Ground-state bootstrap of a circuit of five Josephson junctions on four islands

Superconducting islands 1, 2, 3 and 4 and the ground, 0, are joined by the junctions 1–0, 1–2 (flux phase π), 2–0, 3–0 and 4–0. A junction of the default area, 1, has capacitance C and Josephson energy 2, in units of e²/2C. A further capacitance C joins each of 1–2, 2–3 and 3–4. H = 4nᵀc⁻¹n + V, where c is the capacitance matrix in units of C, nⱼ = −i ∂/∂φⱼ counts Cooper pairs, with no cut-off, and
  V = −2 cos φ₁ − 2 cos φ₂ − 2 cos φ₃ − 2 cos φ₄ + 2 cos(φ₁ − φ₂).
Bound the ground energy E₀ on both sides.

Bounds, including derived ones, are rounded outwards (lower ones down, upper ones up). Gaps and growth factors come from the printed numbers.

Here c = [3, −2, 0, 0; −2, 4, −1, 0; 0, −1, 3, −1; 0, 0, −1, 2], so the charging energy is (36n₁² + 40n₁n₂ + 16n₁n₃ + 8n₁n₄ + 30n₂² + 24n₂n₃ + 12n₂n₄ + 32n₃² + 32n₃n₄ + 42n₄²)/17. The ground state is invariant under (φ₁, φ₂, φ₃, φ₄) → (−φ₁, −φ₂, −φ₃, −φ₄). For an angle θ, write i[H, θ] = 2κm with [θ, m] = i, and V′ = i[m, V]. The stationarity of m sin tθ is the recursion 2κt⟨m cos tθ m⟩ = ⟨V′ sin tθ⟩ − ½κt³⟨cos tθ⟩. For instance, at t = 1:
  θ = φ₁: κ = 36/17, m = (9n₁ + 5n₂ + 2n₃ + n₄)/9, V′ = (18 sin φ₁ + 10 sin φ₂ + 4 sin φ₃ + 2 sin φ₄ − 8 sin(φ₁ − φ₂))/9
    ⟨m cos θ m⟩ = (153 − 162⟨cos φ₁⟩ − 68⟨cos φ₂⟩ − 153⟨cos 2φ₁⟩ − 85⟨cos(φ₁ + φ₂)⟩ − 34⟨cos(φ₁ + φ₃)⟩ − 17⟨cos(φ₁ + φ₄)⟩ + 17⟨cos(φ₁ − φ₄)⟩ + 34⟨cos(φ₁ − φ₃)⟩ + 85⟨cos(φ₁ − φ₂)⟩ + 68⟨cos(2φ₁ − φ₂)⟩)/648
  θ = φ₁ − φ₂: κ = 26/17, m = (8n₁ − 5n₂ − 2n₃ − n₄)/13, V′ = (16 sin φ₁ − 10 sin φ₂ − 4 sin φ₃ − 2 sin φ₄ − 26 sin(φ₁ − φ₂))/13
    ⟨m cos θ m⟩ = (−221 + 85⟨cos φ₁⟩ + 136⟨cos φ₂⟩ − 169⟨cos(φ₁ − φ₂)⟩ − 136⟨cos(2φ₁ − φ₂)⟩ + 34⟨cos(φ₁ − φ₂ + φ₃)⟩ + 17⟨cos(φ₁ − φ₂ + φ₄)⟩ − 17⟨cos(φ₁ − φ₂ − φ₄)⟩ − 34⟨cos(φ₁ − φ₂ − φ₃)⟩ − 85⟨cos(φ₁ − 2φ₂)⟩ + 221⟨cos(2φ₁ − 2φ₂)⟩)/676

For a real periodic F, H is the local energy ε = (H exp F)/exp F plus a positive form in the operators ∂ⱼ − ∂ⱼF. Take
  F = 0.47 cos φ₁ + 0.52 cos φ₂ + 0.45 cos φ₃ + 0.43 cos φ₄ − 0.5 cos(φ₁ − φ₂)
  ∂₁F = −0.47 sin φ₁ + 0.5 sin(φ₁ − φ₂)
  ∂₂F = −0.52 sin φ₂ − 0.5 sin(φ₁ − φ₂)
  ∂₃F = −0.45 sin φ₃
  ∂₄F = −0.43 sin φ₄
  ε = (−184051 − 144800 cos φ₁ − 146400 cos φ₂ − 196000 cos φ₃ − 159400 cos φ₄ + 39762 cos 2φ₁ + 48880 cos(φ₁ + φ₂) + 16920 cos(φ₁ + φ₃) + 8084 cos(φ₁ + φ₄) − 8084 cos(φ₁ − φ₄) − 16920 cos(φ₁ − φ₃) + 161120 cos(φ₁ − φ₂) + 40560 cos 2φ₂ + 28080 cos(φ₂ + φ₃) + 13416 cos(φ₂ + φ₄) − 13416 cos(φ₂ − φ₄) − 28080 cos(φ₂ − φ₃) + 32400 cos 2φ₃ + 30960 cos(φ₃ + φ₄) − 30960 cos(φ₃ − φ₄) + 38829 cos 2φ₄ − 37600 cos(2φ₁ − φ₂) + 9000 cos(φ₁ − φ₂ + φ₃) + 4300 cos(φ₁ − φ₂ + φ₄) − 4300 cos(φ₁ − φ₂ − φ₄) − 9000 cos(φ₁ − φ₂ − φ₃) − 26000 cos(φ₁ − 2φ₂) + 32500 cos(2φ₁ − 2φ₂))/170000
A sum of squares proves ε ≥ −4, so E₀ ≥ −4.

At level L, an operator O combines products of up to L of V's exponentials, and of up to L − 1 with one nⱼ. Every state has ⟨O†O⟩ ≥ 0, and the ground state is stationary and has ⟨O†[H, O]⟩ ≥ 0 too. The least and greatest ⟨H⟩ that they allow bound E₀, by exactly checked semidefinite duals. The gap is from the lower bound to the best trial energy, relative to the energy gained from V, −E₀ ≈ 2.84.

L | operators | lower, from ⟨O†O⟩ alone | lower | upper | gap | seconds
1 | 15 | −3.59 | −3.25 | none | 0.15 | 0.09
2 | 99 | −2.896 | −2.847 | −1.24 | 0.0042 | 78

Trial states give E₀ ≤ −2.41 (a product state) and E₀ ≤ −2.835 (all |nⱼ| ≤ 6). The bootstrap's upper bound can't pass about −2.44, the ground energy with n shifted by (0.5, 0, 0.5, 0.5), whose commutators are the same. With constraints left out at level 2:

restriction | lower | distance from the best trial energy grows by
no exponential multiplies an nⱼ | −2.926 | ×7.6
no product of two exponentials | −2.926 | ×7.6
no new operator uses φ₄ | −2.97 | ×11

The constraints bound other means too. The last two columns are uncertified.

mean of | certified at level 2, with ⟨H⟩ ≤ the trial energy | an optimum of ⟨O†O⟩ ≥ 0 at level 1 | product state
cos φ₁ | [0.16, 0.28] | 0.31 | 0.39
cos(φ₁ − φ₂) | [−0.45, −0.31] | −0.41 | 0.20

With a flux phase of 0 on junction 1–2 instead, level 2 and a trial state put E₀ in [−4.510, −4.492], lower by at least 1.64. Second-order perturbation theory gives −5.26, which is provably too low. The harmonic approximation min V + ½Σω, with min V ≈ −7 and ω ≈ 1.83, 2.24, 2.53, 3.67, gives −1.865, which is provably too high.